Consistent marginals for the spin-3/2 XXZ chain with a field along x and biquadratic exchange

Each site n ∈ ℤ has a spin Sₙ of length 3/2 (ħ = 1), and

H = Σₙ [SˣₙSˣₙ₊₁ + SʸₙSʸₙ₊₁ + 2 SᶻₙSᶻₙ₊₁ − 0.75 Sˣₙ + 0.1 (Sₙ·Sₙ₊₁)²].

Bound the ground-state energy per site, e, by requiring a cluster's density matrix to look translation invariant.

Gaps and percentages come from the printed, rounded numbers, unless stated otherwise.

On S₁S₂S₃, sharing each term equally among its copies gives

K = (1/2) (Sˣ₁Sˣ₂ + Sʸ₁Sʸ₂ + Sˣ₂Sˣ₃ + Sʸ₂Sʸ₃) + Sᶻ₁Sᶻ₂ + Sᶻ₂Sᶻ₃ − (1/4) (Sˣ₁ + Sˣ₂ + Sˣ₃) + (1/20) [(S₁·S₂)² + (S₂·S₃)²],

whose translates add up to H. The lowest of the 64 levels of K is −4.0443. So e ≥ −4.0443 (bounds are verified and rounded outwards). Averaged over translations, the true state has the same reduced density matrix (marginal) on S₁S₂ and S₂S₃, and minimizing ⟨K⟩ under that condition raises the bound to −3.9711. To see what matters, each row below requires one more operator to have the same mean on all its copies in the cluster. Each was picked for its gain and simplicity, from up to 13 tried at that step. Any last rows that gained almost nothing are left out.

operator | copies' means in the previous optimal density matrix | e ≥ | part of the full gain so far | lost if only this row is dropped (from unrounded values)
Sˣₙ | 0.31, −0.01, 0.31 | −4.0229 | 29% | 41%
(Sᶻₙ)² | 2.171, 2.112, 2.171 | −3.9753 | 94% | 64%
Sˣₙ(Sᶻₙ₊₁)² | 0.367, 0.356 | −3.9748 | 95% | 0.8%
(Sˣₙ)² | 0.765, 0.794, 0.771 | −3.9744 | 95% | 0.6%

The multipliers of these conditions add terms that cancel between translates. Rounded, they give the certificate

K′ = 0.5 (Sˣ₁Sˣ₂ + Sʸ₁Sʸ₂) + 0.5 (Sˣ₂Sˣ₃ + Sʸ₂Sʸ₃) + Sᶻ₁Sᶻ₂ + Sᶻ₂Sᶻ₃ − 0.25 Sˣ₁ − 0.435 Sˣ₂ − 0.065 Sˣ₃ + 0.05 (S₁·S₂)² + 0.05 (S₂·S₃)² + 0.575 (Sᶻ₁)² − 1.125 (Sᶻ₂)² + 0.55 (Sᶻ₃)² + 0.085 Sˣ₁(Sᶻ₂)² − 0.085 Sˣ₂(Sᶻ₃)² − 0.02 (Sˣ₁)² + 0.035 (Sˣ₂)² − 0.015 (Sˣ₃)².

The lowest of the 64 levels of K′ is −3.97832. So e ≥ −3.9784. The last row's −3.9744 uses the multipliers before rounding, and the full −3.9711 uses all the conditions, in separate certificates.

Matrix-product states of bond dimension χ give e ≤ −3.9667 (χ = 2), −3.9670 (χ = 4) and −3.9671 (χ = 8 to 32). The best product state found has −3.8249, so the correlation energy is about 0.1422. The table's three lower bounds impose no condition, equal means for the terms of H, and equal marginals. The gap from the third to −3.9671 is given relative to the correlation energy.

cluster | states | no condition | terms of H | marginals | gap | time
S₁S₂ | 16 | −4.182 | −4.182 | −4.182 | 151% | 0.4 s
S₁S₂S₃ | 64 | −4.0443 | −4.0229 | −3.9711 | 2.8% | 0.07 s
S₁…S₄ | 256 | −4.018 | −3.9706 | −3.9695 | 1.7% | 5 s

Hence −3.9695 ≤ e ≤ −3.9671. The lower bound comes from the marginals on S₁…S₄, by a separate certificate that is not printed. On S₁…S₄, operators outside H close 31% of the gap left at −3.9706.

uncertified mean | optimum on 3 spins | on 4 | trial state
SˣₙSˣₙ₊₁ + SʸₙSʸₙ₊₁ | −0.397 | −0.374 | −0.359
SᶻₙSᶻₙ₊₁ | −2.135 | −2.141 | −2.145
Sˣₙ | 0.144 | 0.146 | 0.145
(Sₙ·Sₙ₊₁)² | 8.037 | 7.956 | 7.913
(Sᶻₙ)² | 2.162 | 2.168 | 2.172
Sˣₙ(Sᶻₙ₊₁)² | 0.341 | 0.351 | 0.350
(Sˣₙ)² | 0.785 | 0.794 | 0.792

The optimum has entropy under 0.01 bits on S₁S₂S₃ but 1.23 on S₁S₂, a drop that no translation-invariant state can have. On S₁…S₄ the drop is 1.2 bits.

With coefficient g on O = (Sₙ·Sₙ₊₁)², equal marginals within S₁S₂S₃ and freshly optimized trial states with χ ≤ 16 give:

g | e ≥ | e ≤ | product state | gap | ⟨O⟩ at the optimum | in the trial state
0.05 | −4.378 | −4.367 | −4.185 | 6.0% | 8.223 | 8.096
0.1 | −3.9711 | −3.9671 | −3.8249 | 2.8% | 8.037 | 7.913
0.15 | −3.5814 | −3.5768 | −3.4655 | 4.1% | 7.600 | 7.690
0.2 | −3.2086 | −3.1989 | −3.1075 | 11% | 7.310 | 7.417
0.3 | −2.507 | −2.491 | −2.399 | 17% | 6.709 | 6.691